The C2–C3 π bond order in 4-pyrone from density matrices under an energy cap

4-Pyrone, C₅H₄O₂, is the planar ring O–CH–CH–C(O)–CH–CH, numbered 1 to 6 in that order, with O7 on C4. The ring atoms lie on a circle in the yz plane, with z pointing from its centre to O1 and numbers increasing from +z towards +y, and outside bonds are radial. Its bonds, and their symmetric copies, are O1–C2 = 1.34, C2–C3 = 1.36, C3–C4 = 1.47, C4–O7 = 1.23 and C–H = 1.09 Å. Ĥ is the Coulomb Hamiltonian of 8 π electrons (42 more are frozen) in 7 orbitals: π₁² π₂² π₃² π₄² of Hartree–Fock (RHF) in cc-pVDZ, and the 3 virtual π combinations closest to the STO-3G space. Its rounded integrals define a finite-basis problem, not the continuum one. Energies are in mEh, with totals counted from E(RHF) = −341.382 Eh. The Fock levels are π₁ −670 (66% on O1), π₂ −529 (44% on O7), π₃ −401 (26% each on C2 and C6), π₄ −352 (27% on O7), π₅ 179 (28% on C4), π₆ 224 (26% each on C3 and C5) and π₇ 413 (34% on C4). Percentages are uncertified weights of orbitals on atoms and, below, of vectors in excitations i → a of the RHF determinant (only the largest are listed).

ψ is the lowest of 260 ¹A₁ states (in C₂v), and A is the C2–C3 π bond order, ½(u†v + v†u) summed over spin, for their atomic p_x orbitals u and v, averaged over its C₂v images. Operators are projected on these states. Atomic orbitals are the valence STO-3G functions, projected on the active orbitals and Löwdin-orthogonalized. Enclose ⟨A⟩ in ψ by semidefinite programs over the 365 elements of the one- and two-electron density matrices, given the electron number N, the spin S and an upper bound U on the energy. Bounds are rounded outwards. Widths are taken from the printed bounds; other table entries, intermediate steps and diagnostics use unrounded values.

The one-electron matrix of A has the rounded eigenvalues −0.25 (×2), 0 (×3), 0.25 (×2). Filling the unrounded ones from either end with 4 pairs gives A₋ = −1 ≤ A ≤ A₊ = 1. Shell by shell, RHF gives 2×0.0586 (π₁) + 2×0.0072 (π₂) + 2×0.2497 (π₃) + 2×0.1253 (π₄) ≈ 0.88. Every state has ⟨O†O⟩ ≥ 0 for O ~ aa (D), a†a† (Q) and a†a (G), and ⟨O†O + OO†⟩ ≥ 0 for aaa (T1) and a†aa (T2). For O ~ a†a that keep its spin and spatial symmetry, the eigenstate ψ also obeys 11 Brillouin equations ⟨[Ĥ, O]⟩ = 0 (B) and, being the lowest, stability, ⟨[O†, [Ĥ, O]]⟩ ≥ 0 (St). So ⟨A⟩ lies between the extremes of A over all density matrices that pass these tests and have ⟨Ĥ⟩ ≤ U; no gap is needed. With U = −73.59, from full CI, verified dual solutions give these intervals, whose widths are in units of 0.0473, the distance from RHF's 0.8815 to the uncertified true 0.8342:
conditions | largest block | seconds | energy ≥ | ⟨A⟩ | width
D and occupations ≤ 2 | 18 | 0.49 | −2642 | [A₋, A₊] | 42
DQ | 18 | 0.69 | −196 | [−0.08, 0.94] | 22
DQG | 29 | 1.5 | −81.0 | [0.75, 0.88] | 2.7
DQG + B | 29 | 1.7 | −81.0 | [0.767, 0.861] | 2.0
DQG + T1 + T2 | 185 | 34 | −73.77 | [0.824, 0.843] | 0.40
DQG + T1 + T2 + B | 185 | 33 | −73.77 | [0.826, 0.841] | 0.32

B removes 28% of the DQG width. It cannot raise the energy bound, since the relaxed set is closed under orbital rotations. T1 and T2 take the distance from that bound to U from 7.41 to 0.18, for which a square-root law predicts a width of 0.13×√(0.18/7.41) ≈ 0.020; it is 0.019. Keeping occupations between 0 and 2, DQG + B gives [0.74, 0.87] without D, [0.69, 0.87] without Q and [−0.06, 0.90] without G.

On states of this N and S, with the squares O†O sorted by O's spin, the DQG certificates read, with rounded multipliers, A − 0.75 ⪰ 0.00504(U − Ĥ) + squares, whose mean in ψ includes 30% from singlet G, 23% from singlet D and 22% from triplet G; and 0.88 − A ⪰ 0.00333(U − Ĥ) + squares, whose mean in ψ includes 44% from singlet G, 24% from triplet G and 16% from singlet Q. DQG's extreme one-electron density matrices (uncertified) differ most in:
element | of A | at the minimum | in ψ | at the maximum
π₄–π₅ | 0.085 | −0.047 | 0.065 | 0.138
π₂–π₅ | 0.054 | −0.108 | −0.034 | 0.005
π₆ | −0.25 | 0.133 | 0.068 | 0.041
π₃–π₆ | 0.013 | −0.062 | −0.004 | 0.021
The minimum has |⟨[Ĥ, O]⟩| = 65 for the rotation of π₄ into π₅, and a violated doublet T2 condition, led by a†(π₆) a(π₄) a(π₅). The maximum has |⟨[Ĥ, O]⟩| = 79 for the rotation of π₄ into π₅, and a violated doublet T2 condition, led by a†(π₄) a(π₂) a(π₆).

Looser caps give these intervals, beside the extremes over genuine states under the same cap:
cap U | all ¹A₁ states (uncertified) | DQG | DQG + B | DQG + B + St
none | – | [A₋, A₊] | [−0.95, 0.97] | [−0.11, 0.93]
0 (RHF) | [0.59, 0.96] | [0.54, 0.97] | [0.57, 0.91] | [0.57, 0.91]
−69.3 (CISD) | [0.787, 0.875] | [0.73, 0.89] | [0.75, 0.87] | [0.75, 0.87]
−73.59 (full CI) | [0.8319, 0.8364] | [0.75, 0.88] | [0.767, 0.861] | [0.767, 0.861]

With no cap, B and St leave 52% of DQG's interval, and B alone 96%. The RHF value, 0.8815, is first excluded by DQG, and DQG + T1 + T2 + B proves that correlation in this space lowers ⟨A⟩ by 0.040 to 0.056.